Handy–Bessis bounds for a superconducting island with Josephson energy 25 cos 2φ + 6 sin 2φ + 15 cos 3φ − 6 sin 3φ

A superconducting island has H = 4n² + V in units of its charging energy e²/2C, with V = 25 cos 2φ + 6 sin 2φ + 15 cos 3φ − 6 sin 3φ. The phase φ has period 2π, and n = −i d/dφ counts Cooper pairs, with no cut-off. V has a local minimum of −39.5 at φ ≈ −1.29; a local minimum of −25.3 at φ ≈ 1.24; a local maximum of 23.9 at φ ≈ −2.56; a local maximum of 40.1 at φ ≈ −0.0254. Bound the lowest level, E₀.

Bounds, including derived ones, are rounded outwards (lower ones down, upper ones up). Widths come from the printed numbers.

The lowest state has no node, so cₜ = ∫ψ cos tφ dφ and sₜ = ∫ψ sin tφ dφ are the moments of a positive measure. For a test function h, (H − E)h = R with
  R = −4h″ + (25 cos 2φ + 6 sin 2φ + 15 cos 3φ − 6 sin 3φ − E)h.
At E = E₀, ∫Rψ dφ = 0. Taking h = cos tφ and sin tφ gives
  7.5cₜ₊₃ + 12.5cₜ₊₂ + [4t² − E]cₜ + 12.5cₜ₋₂ + 7.5cₜ₋₃ − 3sₜ₊₃ + 3sₜ₊₂ − 3sₜ₋₂ + 3sₜ₋₃ = 0
  3cₜ₊₃ − 3cₜ₊₂ + 3cₜ₋₂ − 3cₜ₋₃ + 7.5sₜ₊₃ + 12.5sₜ₊₂ + [4t² − E]sₜ + 12.5sₜ₋₂ + 7.5sₜ₋₃ = 0
With c₀ = 1, in terms of E, c₁, s₁, c₂, s₂ and c₃,
  s₃ = (−E + 25c₂ + 6s₂ + 15c₃)/6
  s₄ = (113E + 216c₁ − 24Ec₁ + 582s₁ + 60Es₁ − 2465c₂ − 300s₂ − 1215c₃)/522
  c₄ = (40E − 531c₁ + 30Ec₁ + 12s₁ + 12Es₁ − 1189c₂ − 60s₂ − 939c₃)/261
  s₅ = (3480 − 2123E − 26016c₁ + 2504Ec₁ − 10320s₁ − 1620Es₁ + 40571c₂ − 696Ec₂ − 19740s₂ + 1740Es₂ − 4315c₃)/15138
  c₅ = (−35757 − 9040E + 34920c₁ − 2430Ec₁ − 8976s₁ − 3756Es₁ + 191197c₂ + 2610Ec₂ + 2076s₂ + 1044Es₂ + 154707c₃)/22707

Their Toeplitz matrix must be positive. Where that fails, some h has R > 0, which the integral above forbids at E₀. At E = −28,
  h = 24 − 6 cos φ + 28 sin φ − 10 cos 2φ − 4 sin 2φ − cos 3φ
  h″ = 6 cos φ − 28 sin φ + 40 cos 2φ + 16 sin 2φ + 9 cos 3φ
  R = 527.5 − 258.5 cos φ + 591 sin φ + 31 cos 2φ − 224 sin 2φ + 137 cos 3φ + 188 sin 3φ − 74 cos 4φ + 148 sin 4φ − 99.5 cos 5φ − 3 sin 5φ − 7.5 cos 6φ + 3 sin 6φ
R is positive, with minimum 3.8 at φ ≈ −1.31. As h > 0 too, the local energy E + R/h exceeds E, and E₀ > −28 (Barta).
The table has the best bounds found as more moments are used, each with an exactly checked h. Diagonalization guides the search for E. The interval's width is relative to the first excitation energy, E₁ − E₀ ≈ 9.07.

moments up to | matrix size | E₀ | width | seconds
harmonic 4 | 5 | [−37.8, 25.2] | 6.9 | 0.03
harmonic 6 | 7 | [−25.5, −0.5] | 2.8 | 0.03
harmonic 8 | 9 | [−21.3, −17.2] | 0.45 | 0.05
harmonic 10 | 11 | [−20.10, −19.55] | 0.061 | 0.06
harmonic 12 | 13 | [−19.858, −19.798] | 0.0066 | 0.1
harmonic 14 | 15 | [−19.8305, −19.8254] | 5.6×10⁻⁴ | 0.1
harmonic 16 | 17 | [−19.82814, −19.82779] | 3.9×10⁻⁵ | 0.2
harmonic 20 | 21 | [−19.82796694, −19.82796611] | 9.2×10⁻⁸ | 0.3

E₀ is concave in the coefficient of sin 2φ in V, with slope ⟨sin 2φ⟩. The same method gives E₀ ≥ −19.4389019 at 5 and E₀ ≥ −20.2301978 at 7. The chords to E₀ ≤ −19.82796611 at 6 put ⟨sin 2φ⟩ in [−0.403, −0.389], and diagonalization gives −0.396.

Perturbation theory about the free island multiplies its lowest state by 1 + h₁ + h₂ + …, with
  h₁ = (−75 cos 2φ − 18 sin 2φ − 20 cos 3φ + 8 sin 3φ)/48
  h₂ = (1762800 cos φ − 1248000 sin φ + 132525 cos 4φ + 67500 sin 4φ + 85488 cos 5φ − 12480 sin 5φ + 8400 cos 6φ − 8000 sin 6φ)/460800
Its energy term vanishes at order 3. Its partial sums, of the terms as rounded, compare with the best bounds on E₀ as follows.

order | energy term | sum | (sum − nearer bound)/(E₁ − E₀)
0 and 1 | 0 | 0 | 2.2
2 | −777/32 ≈ −24.28 | −24.28 | −0.49
4 | ≈ −15.28 | −39.56 | −2.2
5 | ≈ 15.81 | −23.75 | −0.43
6 | ≈ −253.91 | −277.66 | −28

Let E* be the lowest level for V = 25 cos 2φ + 3 sin 2φ + 15 cos 3φ − 6 sin 3φ. With test functions h,
  R = −4h″ + (25 cos 2φ + 3 sin 2φ + 15 cos 3φ − 6 sin 3φ − E)h
  7.5cₜ₊₃ + 12.5cₜ₊₂ + [4t² − E]cₜ + 12.5cₜ₋₂ + 7.5cₜ₋₃ − 3sₜ₊₃ + 1.5sₜ₊₂ − 1.5sₜ₋₂ + 3sₜ₋₃ = 0
  3cₜ₊₃ − 1.5cₜ₊₂ + 1.5cₜ₋₂ − 3cₜ₋₃ + 7.5sₜ₊₃ + 12.5sₜ₊₂ + [4t² − E]sₜ + 12.5sₜ₋₂ + 7.5sₜ₋₃ = 0
  s₃ = (−E + 25c₂ + 3s₂ + 15c₃)/6
  s₄ = (119E + 306c₁ − 24Ec₁ + 546s₁ + 60Es₁ − 2615c₂ + 21s₂ − 1395c₃)/522
  c₄ = (65E − 1026c₁ + 60Ec₁ + 114s₁ + 24Es₁ − 2003c₂ + 165s₂ − 1689c₃)/522
At E = −26,
  h = 23.65 − 5 cos φ + 28 sin φ − 10 cos 2φ − 3 sin 2φ − cos 3φ
  h″ = 5 cos φ − 28 sin φ + 40 cos 2φ + 12 sin 2φ + 9 cos 3φ
  R = 477.9 − 249 cos φ + 536.5 sin φ + 49.75 cos 2φ − 250.05 sin 2φ + 188.25 cos 3φ + 200.6 sin 3φ − 74 cos 4φ + 172.5 sin 4φ − 96.5 cos 5φ + 6 sin 5φ − 7.5 cos 6φ + 3 sin 6φ
R is positive, with minimum 0.37 at φ ≈ −1.33. Also h > 0, so E* > −26.
Moments up to harmonic 20 put E* in [−18.70199498, −18.70199419], and E* − E₀ in [1.12597113, 1.12597275].